Delsarte–Yudin bounds for 61 particles on the sphere S² with the attractive–repulsive power law r⁴ − 2r³

N = 61 classical particles lie on the unit sphere in ℝ³, and r is the chord between two. The energy E sums r⁴ − 2r³ over all 1830 pairs, and E₀ is its minimum. Particles may coincide.

Bounds, including those on the energy's second difference in N, are rounded outwards (lower ones down, upper ones up). Gaps and the slack on the trial come from the printed bounds.

Write r⁴ − 2r³ as f(t), with t = x·y = 1 − r²/2. The zonal polynomials of S² are P₁ = t, P₂ = (3t² − 1)/2, P₃ = (5t³ − 3t)/2, P₄ = (35t⁴ − 30t² + 3)/8, P₅ = (63t⁵ − 70t³ + 15t)/8, … By the addition theorem, each structure factor S_k = 1 + (2/61) Σ_pairs P_k(t) is a sum of squares. For h = Σ c_k P_k,
E = 1860.5 c₀ − 30.5 h(1) + Σ_pairs (f − h) + 30.5 Σ_(k≥1) c_k S_k,
so E₀ ≥ 1860.5 c₀ − 30.5 h(1) if h ≤ f and c₁, c₂, … ≥ 0. Numerically f = −1.07 + 0.229 P₁ + 1.14 P₂ − 0.194 P₃ − 0.0575 P₄ − 0.0234 P₅ − 0.0114 P₆ + … The negative P₃ term rules out h = f.

Linear programs find h, and interval arithmetic proves h ≤ f. The dual optimum (uncertified) gives a particle w partners at each contact point t, and its first negative S_k shows the least degree worth trying next.
degree | t (w) with w ≥ 0.01 | f(t) | lower bound | next S_k ≤ −0.002 (k ≤ 30) | seconds
1 | −0.017 (60) | −1.665 | −3046 | S₂ = −29 | 0.06
2 | −0.333 (45.8), 1 (14.3) | −1.598, 0 | −2230.069 | – | 0.04

The best of 300 descents puts the particles on 4 sites, to within r = 0.02: 1 site holding 16 and 3 sites holding 15. Pairs of sites lie at t = −0.343 (×3), −0.324 (×3). Its S_k start 0.033, 0.0056, 34, 16, 0.030, 24. Its verified energy gives −2230.069 ≤ E₀ ≤ −2229.651. Random positions average −1952.0, so the correlation energy (the amount that the upper bound saves) is 277.7. Relative to the correlation energy, the gap is 294% at degree 1 and 0.15% at 2.

A short certificate is exactly
h = −1.198641 + 0.16497 P₁ + 1.03367 P₂,
with h ≤ f proved on 23 subintervals. It has h(1) = −0.000001 against f(1) = 0, so E₀ ≥ −2230.072. Its slack on the trial is 0.421. From unrounded values, the S_k supply 81.5% of that, including S₁ (39.8%) and S₂ (41.7%). The table shares out the rest, assigning the trial's pairs to the nearest local minimum of f − h.
t | P₁, P₂ | f | h | pairs | share of slack
−0.333 | −0.333, −0.334 | −1.598475 | −1.598477 | 1395 | 18.4%
1 | 1, 1 | 0 | −0.000001 | 435 | 0.1%

The same h gives E₀ ≥ −0.5993205N² + 0.0000005N for every N.
N | lower | trial's sites × occupancy | upper
59 | −2086.235 | 3×15 + 1×14 | −2085.824
60 | −2157.55377 | 4×15 | −2157.55076
61 | −2230.072 | 1×16 + 3×15 | −2229.651
62 | −2303.788 | 2×16 + 2×15 | −2303.235
63 | −2378.704 | 3×16 + 1×15 | −2378.292
With the best bounds for 61, this puts E₀(62) − 2E₀(61) + E₀(60) between −2.1 and −0.6.

Must particles come close? If all pairs have r ≥ r₀, h ≤ f is only needed there, and degree 30 gives E ≥ −2229.652 for r₀ = 0.02 and E ≥ −2227.53 for r₀ = 0.05. The last exceeds the upper bound, so every ground state has a pair with r < 0.05.